Hydrogen in a hard sphere with a magnetic field

In atomic units and without spin, H = ½(p + A)² − 1/r, with A = 2(−y, x, 0), in the continuum ball r < 2, with ψ = 0 at its wall. Enclose E, the lowest level with L_z = 0 and even parity in z. Levels are counted within that sector.

Bounds are rounded outwards (lower ones and floors down, upper ones up). Gaps come from the printed numbers.

Split off U = 2(x² + y²), which is at least 0 in the ball. The rest, including 2L_z, separates, and local energies bound its first levels:
level | orbital | at least
1 | 1s | −0.126
2 | 3d | 3.327
3 | 2s | 3.327
4 | 5g | 7.646

Try f = (2 − r)Y(0, 0), where Y(ℓ, m) are normalized spherical harmonics with Condon–Shortley signs.
  (x² + y²)Y(0, 0) = r²[(2/3)Y(0, 0) − (2√5/15)Y(2, 0)], and ⟨r²⟩ = 8/7.
With ⟨½p²⟩ = 5/4 and ⟨1/r⟩ = 5/4, E ≤ 1.25 − 1.25 + 32/21 ≤ 1.524, and the variance is 3.700. Temple's bound E ≥ ⟨H⟩ − variance/(ρ − ⟨H⟩) needs a floor ρ under level 2 but above ⟨H⟩, and 3.327 is one.

To raise it, replace U by sU, so that every level rises with s. A floor ρ for one level then stays valid at larger s. There, each negative root of (H − ρ)v = μ(H − ρ)²v in a basis gives a floor ρ + 1/μ for one of the levels below (Lehmann). With 56 polynomials, and each s chosen beforehand from their Ritz values:
s | floor used | new floors, from level 1 | seconds, given the matrices
1 | 7.646 for level 4 | 0.787, 4.103, 5.715 | 0.005
With ρ = 4.103 as the floor for level 2, the single function f gives E ≥ 1.5238 − 3.700/2.579 ≥ 0.0. Four orthogonal functions, each normalized, do better:
function | row of H | row of H² | coefficient
(2 − r)Y(0, 0) | 1.524, 1.669, −0.823, 0 | 6.022, 13.655, −7.534, −3.471 | 15
(2 − r)(r − 1)Y(0, 0) | 1.669, 5.278, −0.871, −0.602 | 13.655, 44.182, −13.777, −16.556 | −3
r²(2 − r)Y(2, 0) | −0.823, −0.871, 5.689, 2.511 | −7.534, −13.777, 47.144, 73.480 | 4
r²(2 − r)(r − 7/5)Y(2, 0) | 0, −0.602, 2.511, 12.850 | −3.471, −16.556, 73.480, 288.229 | −1
That mixture has ⟨H⟩ ≈ 242.51/251 ≈ 0.966, ⟨H²⟩ ≈ 409.693/251 ≈ 1.632 and variance 0.699, so 0.74 ≤ E ≤ 0.97.

Lehmann's lower bound is Temple's for the best mixture. Here it and Ritz's upper bound use polynomials in r, x, y and z that vanish at the wall, and Δ ≈ 3.32 is the distance to level 2.
degree | functions | Lehmann from 3.327 | Lehmann from 4.103 | Ritz | gap/Δ | seconds, given the matrices
1 | 1 | −0.6 | 0.0 | 1.6 | 0.48 | 0.005
2 | 2 | 0.57 | 0.66 | 0.89 | 0.069 | 0.003
3 | 4 | 0.713 | 0.742 | 0.808 | 0.020 | 0.003
4 | 6 | 0.774 | 0.779 | 0.790 | 0.0033 | 0.003
5 | 9 | 0.7853 | 0.78720 | 0.78800 | 2.4e-4 | 0.003
7 | 16 | 0.787573 | 0.787606 | 0.787619 | 3.9e-6 | 0.004
9 | 25 | 0.78761447 | 0.78761458 | 0.78761488 | 9.0e-8 | 0.005

The best function has ⟨x² + y²⟩ ≈ 0.369 (f has 0.762), and its largest weights are 0.9841 on Y(0, 0), 0.0157 on Y(2, 0), 1.5e-4 on Y(4, 0) and 8.5e-7 on Y(6, 0) (uncertified).

Scaling the applied field:
factor | steps in s | level 2's floor before | after | lower | upper
0.1 | 0 | 3.327 | 3.327 | −0.11338 | −0.11337
0.3 | 0 | 3.327 | 3.327 | −0.02288 | −0.02287
0.7 | 1 | 3.327 | 3.733 | 0.37418 | 0.37419
1 | 1 | 3.327 | 4.103 | 0.78761 | 0.78762
1.3 | 1 | 3.327 | 4.544 | 1.24885 | 1.24886